Positive operators on two qubits: is AB + BA ≥ 0?

X, Y, Z are Pauli matrices, and a string is a product of them. Show that A and B are nonnegative, and decide whether AB + BA ≥ 0, as it would be for numbers.
  (a) A = 6 − Z₁ + 2X₁X₂ − 3Z₂; B = 4 − Z₁ − 3Z₁Z₂
  (b) A = 6 + Z₁ + 4X₁X₂ + 3Z₂; B = 8 + 4Z₁ + 4Z₁Z₂
  (c) A = 8 + 3Z₁ − 4X₁X₂ + 2Z₂; B = 4 + Z₁ − 3Z₁Z₂
  (d) A = 3 − Z₁ + X₁X₂ − Z₂; B = 4 + Z₁ + 3Z₁Z₂

Bounds are rounded outwards (lower ones down, upper ones up).

(a) A sum Σ aP of mutually anticommuting strings squares to Σ a², so it is at least −√(Σ a²). Splitting the terms into such groups,
  2X₁X₂ − 3Z₂ ≥ −√(4 + 9) = −√13
  −Z₁ ≥ −1
and A ≥ 5 − √13 ≥ 1.39. Likewise
  −Z₁ − 3Z₁Z₂ ≥ −4 (term by term)
and B ≥ 0. If A and B commuted, that would settle it. But AB − BA = 4iY₁X₂.

Anticommuting pairs drop out of the symmetric product: AB + BA = 50 − 18Z₂ − 2Z₁ + 12Y₁Y₂ + 16X₁X₂ − 30Z₁Z₂. The question is whether M = AB + BA = 50 + 2H is nonnegative, where H = −9Z₂ − Z₁ + 6Y₁Y₂ + 8X₁X₂ − 15Z₁Z₂.

Take the state (unnormalized, with Z = 1 on ↑):
  7|↑↑⟩ − |↓↓⟩ on sites 1 and 2, with ⟨Z₁⟩ = ⟨Z₂⟩ = 24/25, ⟨X₁X₂⟩ = −7/25, ⟨Y₁Y₂⟩ = 7/25, ⟨Z₁Z₂⟩ = 1
This gives ⟨H⟩ = −9·(24/25) − 24/25 + 6·(7/25) + 8·(−7/25) − 15 = −25.16. Then ⟨M⟩ = 50 + 2·(−25.16) = −0.32, so the inequality is false. M's least eigenvalue (uncertified) is about −0.396.

(b) Grouping the terms,
  4X₁X₂ + 3Z₂ ≥ −√(16 + 9) = −5
  Z₁ ≥ −1
and A ≥ 0. Likewise
  4Z₁ + 4Z₁Z₂ ≥ −8 (term by term)
and B ≥ 0. But AB − BA = −32iY₁X₂.

Now AB + BA = 104 + 56Z₂ + 88Z₁ − 32Y₁Y₂ + 64X₁X₂ + 72Z₁Z₂. The question is whether M = AB + BA = 104 + 8H is nonnegative, where H = 7Z₂ + 11Z₁ − 4Y₁Y₂ + 8X₁X₂ + 9Z₁Z₂.

Take the state:
  2|↑↓⟩ − 5|↓↑⟩ on sites 1 and 2, with ⟨Z₁⟩ = −21/29, ⟨Z₂⟩ = 21/29, ⟨X₁X₂⟩ = ⟨Y₁Y₂⟩ = −20/29, ⟨Z₁Z₂⟩ = −1
This gives ⟨H⟩ = 7·(21/29) + 11·(−21/29) − 4·(−20/29) + 8·(−20/29) + 9·(−1) = −425/29 ≤ −14.6551. Then ⟨M⟩ = 104 + 8·(−425/29) = −384/29 ≤ −13.2413, so the inequality is false. M's least eigenvalue is about −13.255.

(c) Grouping the terms,
  3Z₁ − 4X₁X₂ ≥ −√(9 + 16) = −5
  2Z₂ ≥ −2
and A ≥ 1. Likewise
  Z₁ − 3Z₁Z₂ ≥ −4 (term by term)
and B ≥ 0. But AB − BA = 8iY₁X₂.

Now AB + BA = 70 − 2Z₂ + 28Z₁ − 24Y₁Y₂ − 32X₁X₂ − 44Z₁Z₂. The question is whether M = AB + BA = 70 + 2H is nonnegative, where H = −Z₂ + 14Z₁ − 12Y₁Y₂ − 16X₁X₂ − 22Z₁Z₂.

Take the state:
  |↑↑⟩ + 6|↓↓⟩ on sites 1 and 2, with ⟨Z₁⟩ = ⟨Z₂⟩ = −35/37, ⟨X₁X₂⟩ = 12/37, ⟨Y₁Y₂⟩ = −12/37, ⟨Z₁Z₂⟩ = 1
This gives ⟨H⟩ = 35/37 + 14·(−35/37) − 12·(−12/37) − 16·(12/37) − 22 = −1317/37 ≤ −35.5945. Then ⟨M⟩ = 70 + 2·(−1317/37) = −44/37 ≤ −1.1891, so the inequality is false. M's least eigenvalue is about −1.203.

(d) Grouping the terms,
  X₁X₂ − Z₂ ≥ −√(1 + 1) = −√2
  −Z₁ ≥ −1
and A ≥ 2 − √2 ≥ 0.58. Likewise
  Z₁ + 3Z₁Z₂ ≥ −4 (term by term)
and B ≥ 0. But AB − BA = −2iY₁X₂.

Now AB + BA = 22 − 14Z₂ − 8Z₁ − 6Y₁Y₂ + 8X₁X₂ + 16Z₁Z₂. The question is whether M = AB + BA = 22 + 2H is nonnegative, where H = −7Z₂ − 4Z₁ − 3Y₁Y₂ + 4X₁X₂ + 8Z₁Z₂.

Take the state:
  |↑↓⟩ − 5|↓↑⟩ on sites 1 and 2, with ⟨Z₁⟩ = −12/13, ⟨Z₂⟩ = 12/13, ⟨X₁X₂⟩ = ⟨Y₁Y₂⟩ = −5/13, ⟨Z₁Z₂⟩ = −1
This gives ⟨H⟩ = −7·(12/13) − 4·(−12/13) − 3·(−5/13) + 4·(−5/13) + 8·(−1) = −145/13 ≤ −11.1538. Then ⟨M⟩ = 22 + 2·(−145/13) = −4/13 ≤ −0.3076, so the inequality is false. M's least eigenvalue is about −0.325.